Consistent marginals for a spin-½ chain with XXZ and XZ terms

Each site n ∈ ℤ has a spin ½, with Pauli matrices Xₙ, Yₙ, Zₙ, and

H = Σₙ [XₙXₙ₊₁Zₙ₊₂ − 1.5 XₙZₙ₊₁].

Bound the ground-state energy per site, e, by requiring a cluster's density matrix to look translation invariant.

Gaps and percentages come from the printed, rounded numbers, unless stated otherwise.

On sites 1, 2, 3, sharing each term equally among its copies gives

K = X₁X₂Z₃ − (3/4) (X₁Z₂ + X₂Z₃),

whose translates add up to H. The lowest of the 8 levels of K is −√58/4 ≈ −1.9039. So e ≥ −1.904 (bounds are verified and rounded outwards). Averaged over translations, the true state has the same reduced density matrix (marginal) on sites 1, 2 and on 2, 3, and minimizing ⟨K⟩ under that condition raises the bound to −1.595. To see what matters, each row below requires one more operator to have the same mean on all its copies in the cluster. Each was picked for its gain and simplicity, from up to 13 tried at that step.

operator | copies' means in the previous optimal density matrix | e ≥ | part of the full gain so far
Xₙ | −1.00, 0.00, 0.00 | −1.631 | 88%
Zₙ | 0.00, −0.15, −0.50 | −1.595 | 100%

The multipliers of these conditions add terms that cancel between translates. Rounded, they give the certificate

K′ = X₁X₂Z₃ − 0.75 X₁Z₂ − 0.75 X₂Z₃ − 0.45 X₁ + 0.25 X₂ + 0.2 X₃ + 0.1 Z₁ + 0.1 Z₂ − 0.2 Z₃.

The lowest of the 8 levels of K′ is −1.6061. So e ≥ −1.607. The last row's −1.595 uses the multipliers before rounding, in a separate certificate.

On sites 1…4, equal shares give −1.568, and equal marginals on 1, 2, 3 and on 2, 3, 4 give −1.334.

operator | copies' means in the previous optimal density matrix | e ≥ | part of the full gain so far | lost if only this row is dropped (from unrounded values)
Xₙ | −1.00, −0.71, 0.00, 0.00 | −1.445 | 53% | 24%
Zₙ | 0.00, −0.28, −0.38, −0.62 | −1.385 | 78% | 19%
XₙZₙ₊₁ | 0.68, 0.48, 0.67 | −1.368 | 85% | 6%
XₙXₙ₊₁ | 0.292, 0.308, 0.358 | −1.364 | 87% | 3%
XₙXₙ₊₂ | 0.24, 0.38 | −1.358 | 90% | 2%
ZₙZₙ₊₁ | 0.10, 0.18, 0.09 | −1.355 | 91% | 1%

Rounded, the multipliers of these conditions give

K″ = 0.5 X₁X₂Z₃ + 0.5 X₂X₃Z₄ − 0.55 X₁Z₂ − 0.64 X₂Z₃ − 0.31 X₃Z₄ − 0.48 X₁ + 0.05 X₂ + 0.33 X₃ + 0.1 X₄ + 0.32 Z₂ − 0.01 Z₃ − 0.31 Z₄ − 0.07 X₁X₂ − 0.04 X₂X₃ + 0.11 X₃X₄ − 0.05 X₁X₃ + 0.05 X₂X₄ − 0.01 Z₁Z₂ + 0.05 Z₂Z₃ − 0.04 Z₃Z₄.

The lowest of the 16 levels of K″ is −1.36302. So e ≥ −1.364. The last row's −1.355 uses the multipliers before rounding, and the full −1.334 uses all the conditions, in separate certificates.

Matrix-product states of bond dimension χ give e ≤ −1.2983 (χ = 2), −1.3060 (χ = 4) and −1.3063 (χ = 8 to 32). The best product state found has −1.1164, so the correlation energy is about 0.1899. The table's three lower bounds impose no condition, equal means for the terms of H, and equal marginals. The gap from the third to −1.3063 is given relative to the correlation energy.

cluster | states | no condition | terms of H | marginals | gap | time
1, 2, 3 | 8 | −1.904 | −1.768 | −1.595 | 152% | 0.01 s
1…4 | 16 | −1.568 | −1.444 | −1.334 | 15% | 0.02 s
1…5 | 32 | −1.505 | −1.392 | −1.324 | 9.3% | 0.03 s
1…6 | 64 | −1.460 | −1.362 | −1.3087 | 1.3% | 0.1 s
1…7 | 128 | −1.429 | −1.347 | −1.30741 | 0.58% | 2 s

Hence −1.30741 ≤ e ≤ −1.3063. The lower bound comes from the marginals on sites 1…7, by a separate certificate that is not printed. On sites 1…7, operators outside H close 97% of the gap left at −1.347.

uncertified mean | optimum on 3 spins | on 7 | trial state
XₙXₙ₊₁Zₙ₊₂ | −0.786 | −0.426 | −0.423
XₙZₙ₊₁ | 0.539 | 0.588 | 0.589
Xₙ | −0.539 | −0.656 | −0.658
Zₙ | −0.214 | −0.487 | −0.492

The optimum has entropy under 0.01 bits on sites 1, 2, 3 but 0.74 on 1, 2, a drop that no translation-invariant state can have. On 1…7 the drop is 0.11 bits.

With coefficient g on O = XₙZₙ₊₁, equal marginals within sites 1…6 and freshly optimized trial states with χ ≤ 16 give:

g | e ≥ | e ≤ | product state | gap | ⟨O⟩ at the optimum | in the trial state
−0.375 | −0.701 | −0.674 | −0.564 | 25% | 0.470 | 0.515
−0.75 | −0.891 | −0.875 | −0.747 | 13% | 0.530 | 0.554
−1.5 | −1.3087 | −1.3063 | −1.1164 | 1.3% | 0.585 | 0.589
−2.25 | −1.7571 | −1.7548 | −1.4884 | 0.86% | 0.608 | 0.605
−3 | −2.2158 | −2.2125 | −1.8615 | 0.94% | 0.614 | 0.614